Three protons and five neutrons in the 0f7/2 shell with a delta force: bounds on the lowest I = 1, T = 1 level

Three protons and five neutrons occupy one j = 7/2 orbit, a finite basis of 16 states, as in the simplest model of ⁴⁸V on a ⁴⁰Ca core. In MeV,
H = −2 n₀ − 0.52 n₁ − 0.48 n₂ − 0.25 n₃ − 0.23 n₄ − 0.23 n₅ − 0.12 n₆ − 0.41 n₇,
where n_J counts the pairs of angular momentum J = 0, …, 7 (isospin 1 for even J, 0 for odd). The pair energies are those of an attractive contact force whose spin-triplet strength is 0.5 times its singlet strength, scaled and rounded. Bound E, the lowest of the eleven levels with total spin I = 1 and isospin T = 1.

Bounds are rounded outwards (lower ones down, upper ones up), and the certificate's collected terms down. Gaps and percentages come from the printed numbers.

⟨H⟩ depends only on the mean n_J ≥ 0, so minimizing it under any conditions that every state obeys bounds E from below. There are 8·7/2 = 28 pairs, so E ≥ 28·(−2) = −56. Written as a sum over pairs, T² fixes Y = n₀ + n₂ + n₄ + n₆ at T(T + 1)/2 + 3·8·6/8 = 19. Likewise I² fixes X = 2 n₁ + 6 n₂ + 12 n₃ + 20 n₄ + 30 n₅ + 42 n₆ + 56 n₇ at I(I + 1) + 8·6·j(j + 1) = 2 + 756 = 758. These sum rules give −30.33, at n₀ = 272/21, n₆ = 127/21 and n₇ = 9.

The square of the rank-k multipole operator (k = 2, …, 7) can't be negative. Recoupled into pairs, it is G_k = 8 + 2 Σ R_k(J) n_J ≥ 0, with R_k(J) = −8(−1)^J{7/2 7/2 J; 7/2 7/2 k} (a 6j symbol). The isovector one (k ≥ 1) is G′_k = 24 + 2 (Σ_(J even) − 3 Σ_(J odd)) R_k(J) n_J ≥ 0. The SO(5) quasi-spin Casimir gives n₀ = [(8 − v)(14 − v)/4 + t(t + 1) − 2]/8 at seniority v and reduced isospin t. State counting allows (v, t) = (2, 0), (4, 1), (6, 1) and (6, 0), with n₀ = 2, 5/4, 1/2 and 1/4, so 1/4 ≤ n₀ ≤ 2.

Of these 15 inequalities the minimum violates eight. Each step imposes the violated one that raises the bound most. Only the closest runners-up are named, and bounds come from the unrounded minima.
1. Imposing n₀ ≤ 2 gives E ≥ −14.33, at n₀ = 2, n₂ = 115/9, n₆ = 38/9 and n₇ = 9. In its place, G₇ (which was −18) would give −20.29, G₅ (which was −19) would give −21.78 and G₃ (which was −20) would give −22.96.
2. G′₁ = 24 − (126 n₀ − 354 n₁ + 102 n₂ − 234 n₃ + 46 n₄ − 18 n₅ − 42 n₆ + 294 n₇)/63 is −39.9 there. Imposing G′₁ ≥ 0 gives E ≥ −13.08, at n₀ = 2, n₁ = 157/54, n₂ = 101/12, n₆ = 103/12 and n₇ = 329/54. In its place, G₇ (which was −7.9) would give −13.18.
3. G₃ = 8 − (462 n₀ + 286 n₁ + 22 n₂ − 186 n₃ − 202 n₄ + 6 n₅ + 238 n₆ − 98 n₇)/231 is −6.66 there. Imposing G₃ ≥ 0 gives E ≥ −12.54, at n₀ = 2, n₁ = 157/54, n₂ ≈ 5.36, n₄ ≈ 4.99, n₆ ≈ 6.64 and n₇ = 329/54. In its place, G′₇ (which was −1.5) would give −12.94.
4. G′₂ = 24 + (210 n₀ − 510 n₁ + 98 n₂ − 30 n₃ − 70 n₄ + 330 n₅ − 70 n₆ − 294 n₇)/105 is −5.93 there. Imposing G′₂ ≥ 0 gives E ≥ −12.42, at n₀ = 2, n₁ = 89/44, n₂ ≈ 6.23, n₃ ≈ 1.09, n₄ ≈ 3.58, n₆ ≈ 7.19 and n₇ ≈ 5.89.
Now all 15 hold. For a certificate, subtract the conditions with rounded multipliers, collect terms, and give all 28 pairs the lowest coefficient:
H ≥ H − 1.276 (2 − n₀) − 0.05932 G′₁ − 0.09679 G₃ − 0.01949 G′₂ − 0.2074 (Y − 19) − 0.009614 (X − 758)
≥ 6.0102 − 0.6582 n₀ − 0.6581 n₁ − 0.6581 n₂ − 0.6581 n₃ − 0.6581 n₄ − 0.5942 n₅ − 0.6581 n₆ − 0.6581 n₇
≥ 6.0102 − 28·0.6582 ≥ −12.42.
Leaving out one group at a time, the linear program falls to −13.95 without seniority, to −13.02 without the G′_k and to −12.94 without the odd-rank G_k, and can spare the even-rank G_k.

Trial states in this sector bound E from above. One of greatest G₂, with n_J ≈ 1.12, 1.62, 5.33, 1.49, 4.96, 1.67, 7.60, 4.23, gives E ≤ −10.17. The best I = 1, T = 1 vector in 250 determinants (80 ms), with n_J ≈ 1.91, 1.59, 3.33, 1.74, 5.49, 2.31, 8.26, 3.35, gives E ≤ −10.84. The best vector's excess of 1.58 MeV over −12.42 comes from the certificate's terms (multiplier times value in the unrounded state), led by 0.05932·16.7 for G′₁ (63%), 0.01949·11.4 for G′₂ (14%), 0.064·2.31 for n₅ (9%), 1.276·0.0893 for (2 − n₀) (7%) and 0.09679·0.940 for G₃ (6%). The other 1% is rounding and smaller terms.

For O of the form a†a†a† (T1) or a†a†a (T2), the three-body terms of O†O + OO† ≥ 0 cancel, which leaves 37 matrix conditions on the n_J, of size ≤ 8. Step 4 violates 19, above all T2 at rank 3/2 and isospin 1/2. That one implies 8 n₀ − 66 n₁ + 35 n₂ + 6 n₃ + 33 n₄ + 163 n₅ − 36 n₆ − 31 n₇ ≥ 0, where step 4 has −216, and this cut alone gives −12.28. With all 37, a minimum (uncertified) has n_J ≈ 2.00, 1.43, 5.24, 1.32, 4.47, 1.44, 7.29, 4.80.
conditions | E ≥ | gap | time
sum rules | −30.33 | 815% | <1 ms
linear program | −12.42 | 66% | 2 ms
+ T1 | −11.97 | 47% | 30 ms
+ T2 | −11.80 | 40% | 60 ms
Gaps to the upper bound are shares of the 2.39 MeV of binding below −8.45, the mean energy of all T = 1 states. So −11.80 ≤ E ≤ −10.84 MeV, with the lower bound from the T2 row, whose own certificate isn't printed.

Nearby spins have these numbers of levels, two lower bounds and upper bound.
I | levels | linear program | + T1, T2 | E ≤
0 | 2 | −10.52 | −9.53 | −8.39
1 | 11 | −12.42 | −11.80 | −10.84
2 | 13 | −12.70 | −12.12 | −11.36
3 | 21 | −12.32 | −11.73 | −10.87
4 | 20 | −12.57 | −12.00 | −11.30
5 | 23 | −12.15 | −11.59 | −10.88
6 | 20 | −12.35 | −11.79 | −11.28
7 | 20 | −11.90 | −11.35 | −10.83
The lowest T = 1 level lies at or below −11.36. Run on all 16 possible spins, listed or not, the linear program leaves 1 ≤ I ≤ 8 for it, the least bound among the rest being −10.62 at I = 9. Adding T1 and T2 leaves 1 ≤ I ≤ 6, the least bound among the rest being −11.35 at I = 7.